Randomly frozen atoms in a harmonic triangular superlattice: the zero-point energy

Atoms of mass 1 on the infinite triangular superlattice (a triangular lattice with A on one of its three sublattices and B on the others) have one displacement x each. An A site (1/3 of all) has 6 AB bonds, and a B site has 3 AB bonds and 3 BB bonds. A bond costs ½K(x_i − x_j)², with K = 1 (AB) and 2 (BB). Independently, with probability 1/2, each A atom is frozen in place.
Bound the quantum ground-state energy per atom, e, with ħ = 1.

Bounds and ranges are rounded outwards (lower ends down, upper ends up). Gaps come from the printed bounds.

Let ξ = 1 or 0 be the factor on an A atom's inverse mass, so that ξ_k = ⟨ξᵏ⟩ = 1/2 for every k ≥ 1. With D the force-constant matrix in mass-weighted coordinates, e = ½ tr √D per atom. This is 1.3614 to 1.3615 if every ξ = 1. It is jointly concave in the ξ's and, as a trace norm, jointly convex in their square roots. By Jensen's inequality, the uniform crystal with ξ = 1/2 gives e ≤ 1.2461, and that with ξ = 1/4 = ⟨√ξ⟩² gives e ≥ 1.1656.

At most μ₀ = 5/6 mode per atom can have ω > 0. The moments μ_k = tr Dᵏ per atom are sums over closed walks on the atoms. Staying has the weight 6/m on A and 9/m on B, and stepping along a bond −K/m. Using one A atom j times brings a factor ξ_j:
μ₁ = 6 + 2ξ₁ = 7
μ₂ = 62 + 4ξ₁ + 12ξ₂ = 70
μ₃ = 702 + 30ξ₁ + 36ξ₂ + 72ξ₃ = 771
μ₄ = 8422 + 232ξ₁ + 264ξ₂ + 16ξ₁² + 288ξ₃ + 432ξ₄ = 9034

Now 2e sums ω over the modes, and μ_k sums ω²ᵏ. By Hölder's inequality, e ≤ ½√(μ₀μ₁) ≤ 1.2077 and e ≥ ½√(μ₁³/μ₂) ≥ 1.1067. Polynomials that are nonnegative for ω ≥ 0 and have no odd power beyond ω, summed over the modes, do better:
(ω − 3)⁴(ω² + 12ω + 45) = ω⁶ − 45ω⁴ + 1215ω² − 3888ω + 3645 ≥ 0, so 7776e ≤ 3645μ₀ + 1215μ₁ − 45μ₂ + μ₃, or e ≤ 1.1785.
ω(ω − 3)⁴(ω³ + 12ω² + 52.2ω + 86.4) = ω⁸ − 37.8ω⁶ + 567ω⁴ − 5103ω² + 6998.4ω ≥ 0, so 13996.8e ≥ 5103μ₁ − 567μ₂ + 37.8μ₃ − μ₄, or e ≥ 1.1531.

Such polynomials with n double roots need the moments up to μ_2n, and the best roots are Gauss nodes. The moments are exact, from an expansion in the fluctuations of ξ with the listed number of terms.
n | μ_2n/μ_(2n−1) | terms | e ≥ | e ≤ | gap/upper bound | seconds from n − 1 to n
2 | 11.7 | 124 | 1.1587 | 1.1760 | 1.5% | 0.002
3 | 12.6 | 430 | 1.1677 | 1.1727 | 0.43% | 0.004
4 | 13.1 | 1290 | 1.17049 | 1.17210 | 0.14% | 0.005
5 | 13.5 | 3820 | 1.17135 | 1.17194 | 0.050% | 0.01
6 | 13.7 | 11023 | 1.171664 | 1.171901 | 0.020% | 0.03
8 | 14.0 | 87022 | 1.171839 | 1.171882 | 0.0037% | 0.2
10 | 14.2 | 650956 | 1.171870 | 1.171880 | 0.00085% | 2
In all, 1.171870 ≤ e ≤ 1.171880.

At other probabilities, with n = 10:
probability | μ₁ | μ₂ | e ≥ | e ≤
0.1 | 7.8 | 76.4 | 1.323763 | 1.323954
0.25 | 7.5 | 74 | 1.267119 | 1.267178
0.75 | 6.5 | 66 | 1.076018 | 1.076020
0.9 | 6.2 | 63.6 | 1.018302 | 1.018304